A sum of squares for a multi-spin Ising model in a transverse field on an infinite chain of corner-sharing squares

Each site has a spin ½ with Pauli matrices X, Y, Z, and a string is a product of these. H is the sum of h over all shifts of the site numbers by multiples of 3. Enclose the ground-state energy per cell, e₀, for
  (a) h = −Z₁Z₂Z₃Z₄ − X₁ − 4X₂ − X₃
  (b) h = Z₁Z₂Z₃Z₄ − X₁ − X₂ − X₃
  (c) h = −3Z₁Z₂Z₃Z₄ − 5X₁ − 4X₂ − 4X₃

Bounds are rounded outwards (lower ones down, upper ones up). Unless stated otherwise, percentages come from the rounded numbers as printed.

(a) Giving each term its own lowest eigenvalue, e₀ ≥ −7. The aim is to write the energy as a constant plus squares A†A, whose means cannot be negative. H is unchanged by shifts. Average the ground state over them, and write ≃ between operators that then have equal means. In A†A, two strings with real coefficients leave a cross term only if they commute, and a relative factor i reverses that. Take
  A₁ = 6 − Z₁Z₂Z₃Z₄ − 4X₂ − X₃ − X₄
    A₁² = 55 − 12Z₁Z₂Z₃Z₄ − 48X₂ − 12X₃ − 12X₄ + 8X₂X₃ + 8X₂X₄ + 2X₃X₄ ≃ 55 − 12Z₁Z₂Z₃Z₄ − 48X₂ − 12X₃ − 12X₁ + 8X₂X₃ + 8X₂X₄ + 2X₃X₄
Let W = A₁², and compare it with the energy term by term:
operator | coefficient in W | in 12h
Z₁Z₂Z₃Z₄ | −12 | −12
X₁ | −12 | −12
X₂ | −48 | −48
X₃ | −12 | −12
X₂X₃ | 8 | 0
X₂X₄ | 8 | 0
X₃X₄ | 2 | 0
1 | 55 | 0
So 12h ≃ W − 55 − 8X₂X₃ − 8X₂X₄ − 2X₃X₄. As ⟨W⟩ ≥ 0 and no string's mean exceeds 1 in size, e₀ ≥ (−55 − 8 − 8 − 2)/12 = −73/12 ≥ −6.0834.

For an upper bound, start from the state with X₁ = X₂ = X₃ = 1, repeated every three sites. With c = cos θ and s = sin θ, U = exp(iθG/2) has U†PU = cP + i·sPG if P anticommutes with G. Apply U, with all its repeats, for
  G = Z₁Y₂Z₃Z₄, c₁ = 40/41, s₁ = 9/41
Only products of the fixed strings have nonzero means in the starting state, so ⟨Z₁Z₂Z₃Z₄⟩ = s₁ = 9/41, ⟨X₁⟩ = c₁² = 1600/1681, ⟨X₂⟩ = ⟨X₃⟩ = c₁ = 40/41. This gives ⟨h⟩ = −9/41 − 1600/1681 − 4·(40/41) − 40/41 ≤ −6.0493.

Hence −6.0834 ≤ e₀ ≤ −6.0493, a gap of 0.56% of the trial energy's depth below the spectrum's mean (at 0). A ring of 12 sites gives −6.071 (uncertified).

(b) Term by term, e₀ ≥ −4. Average as before. Take
  A₁ = X₁ − X₂
    A₁² = 2 − 2X₁X₂
  A₂ = 3 + Z₁Z₂Z₃Z₄ − X₁ − X₂ − X₃
    A₂² = 13 + 6Z₁Z₂Z₃Z₄ − 6X₁ − 6X₂ − 6X₃ + 2X₁X₂ + 2X₁X₃ + 2X₂X₃
Let W = A₁² + A₂²:
operator | in W | in 6h
Z₁Z₂Z₃Z₄ | 6 | 6
X₁ | −6 | −6
X₂ | −6 | −6
X₃ | −6 | −6
X₁X₂ | −2 + 2 = 0 | 0
X₁X₃ | 2 | 0
X₂X₃ | 2 | 0
1 | 2 + 13 = 15 | 0
So 6h ≃ W − 15 − 2X₁X₃ − 2X₂X₃. Thus e₀ ≥ (−15 − 2 − 2)/6 = −19/6 ≥ −3.1667.

For an upper bound, start from the state with X₁ = X₂ = X₃ = 1, repeated every three sites. Apply U, with all its repeats, for
  G = Z₁Y₂Z₃Z₄, c₁ = 24/25, s₁ = −7/25
Then ⟨Z₁Z₂Z₃Z₄⟩ = s₁ = −7/25, ⟨X₁⟩ = c₁² = 576/625, ⟨X₂⟩ = ⟨X₃⟩ = c₁ = 24/25. This gives ⟨h⟩ = −7/25 − 576/625 − 24/25 − 24/25 = −3.1216.

Hence −3.1667 ≤ e₀ ≤ −3.1216, a gap of 1.4% of the trial energy's depth below the spectrum's mean (at 0). A ring of 12 sites gives −3.124. Of the unrounded lower bound's slack in that ring, in shares rounded to add up, the squares in turn hold 25%, 51%, and the leftover terms 24%.

(c) Term by term, e₀ ≥ −16. Average as before. Take
  A₁ = 3 − 12Z₁Z₂Z₃Z₄ + 4iY₁Z₂Z₃Z₄ + 4iZ₁Y₂Z₃Z₄ + 4iZ₁Z₂Y₃Z₄
    A₁†A₁ = 201 − 72Z₁Z₂Z₃Z₄ − 96X₁ − 96X₂ − 96X₃ + 32X₁X₂ + 32X₁X₃ + 32X₂X₃
Let W = A₁†A₁:
operator | in W | in 24h
Z₁Z₂Z₃Z₄ | −72 | −72
X₁ | −96 | −120
X₂ | −96 | −96
X₃ | −96 | −96
X₁X₂ | 32 | 0
X₁X₃ | 32 | 0
X₂X₃ | 32 | 0
1 | 201 | 0
So 24h ≃ W − 201 − 24X₁ − 32X₁X₂ − 32X₁X₃ − 32X₂X₃. Thus e₀ ≥ (−201 − 24 − 32 − 32 − 32)/24 = −107/8 = −13.375.

For an upper bound, start from the state with X₁ = X₂ = X₃ = 1, repeated every three sites. Apply U, with all its repeats, for
  G = Z₁Y₂Z₃Z₄, c₁ = 40/41, s₁ = 9/41
Then ⟨Z₁Z₂Z₃Z₄⟩ = s₁ = 9/41, ⟨X₁⟩ = c₁² = 1600/1681, ⟨X₂⟩ = ⟨X₃⟩ = c₁ = 40/41. This gives ⟨h⟩ = −3·(9/41) − 5·(1600/1681) − 4·(40/41) − 4·(40/41) ≤ −13.2224.

Hence −13.375 ≤ e₀ ≤ −13.2224, a gap of 1.2% of the trial energy's depth below the spectrum's mean (at 0). A ring of 12 sites gives −13.250.